Delsarte–Yudin bounds for 43 particles on the sphere S⁶ with the attractive–repulsive power law r³ − 2r²

N = 43 classical particles lie on the unit sphere in ℝ⁷, and r is the chord between two. The energy E sums r³ − 2r² over all 903 pairs, and E₀ is its minimum. Particles may coincide.

Bounds are rounded outwards (lower ones down, upper ones up). Gaps and the slack on the trial come from the printed bounds.

Write r³ − 2r² as f(t), with t = x·y = 1 − r²/2. The zonal polynomials of S⁶ are P₁ = t, P₂ = (7t² − 1)/6, P₃ = (3t³ − t)/2, P₄ = (33t⁴ − 18t² + 1)/16, P₅ = (143t⁵ − 110t³ + 15t)/48, … By the addition theorem, each structure factor S_k = 1 + (2/43) Σ_pairs P_k(t) is a sum of squares. For h = Σ c_k P_k,
E = 924.5 c₀ − 21.5 h(1) + Σ_pairs (f − h) + 21.5 Σ_(k≥1) c_k S_k,
so E₀ ≥ 924.5 c₀ − 21.5 h(1) if h ≤ f and c₁, c₂, … ≥ 0. Numerically f = −1.02 − 0.177 P₁ + 0.948 P₂ + 0.142 P₃ + 0.0480 P₄ + 0.0217 P₅ + 0.0115 P₆ + … The negative P₁ term rules out h = f.

Linear programs find h, and interval arithmetic proves h ≤ f. The dual optimum (uncertified) gives a particle w partners at each contact point t, and its first negative S_k shows the least degree worth trying next.
degree | t (w) with w ≥ 0.01 | f(t) | lower bound | next S_k ≤ −0.002 (k ≤ 14) | seconds
1 | 0.111 (42) | −1.185 | −1071 | S₂ = −5.4 | 0.06
2 | 0.35 (42) | −1.118 | −1009.4 | S₃ = −3.6 | 0.06
3 | 0.184 (35.1), 0.759 (6.9) | −1.179, −0.629 | −983.6 | S₇ = −0.33 | 0.05
7 | 0.187 (35.2), 0.708 (4.9), 0.873 (1.9) | −1.179, −0.722, −0.38 | −983.4 | – | 0.06

The best of 300 descents has, numerically, 4 kinds of site (16 + 16 + 10 + 1), with t from −0.564 to 0.555. Its S_k start 9.3, 0.31, 0.29, 0.32, 0.074, 0.84. Its verified energy gives −983.4 ≤ E₀ ≤ −966.5. Random positions average −917.7, so the correlation energy (the amount that the upper bound saves) is 48.8. Relative to the correlation energy, the gap is 214% at degree 1, 88% at 2, 35% at 3 and 35% at 7.

A short certificate is exactly
h = −1.065 + 0.67 P₂ + 0.35 P₃,
with h ≤ f proved on 16 subintervals. It has h(1) = −0.045 against f(1) = 0, so E₀ ≥ −983.7. Its slack on the trial is 17.2. From unrounded values, the S_k supply 39.0% of that, including S₂ (26.3%) and S₃ (12.7%). The table shares out the rest, assigning the trial's pairs to the nearest local minimum of f − h.
t | P₂, P₃ | f | h | pairs | share of slack
0.177 | −0.13, −0.08 | −1.180 | −1.180 | 647 | 56.5%
0.763 | 0.513, 0.285 | −0.622 | −0.622 | 256 | 4.5%

The same h gives E₀ ≥ −0.5325N² + 0.0225N for every N.
N | lower | upper
41 | −894.3 | −878.5
42 | −938.4 | −922.0
43 | −983.7 | −966.5
44 | −1030.0 | −1012.0
45 | −1077.3 | −1058.6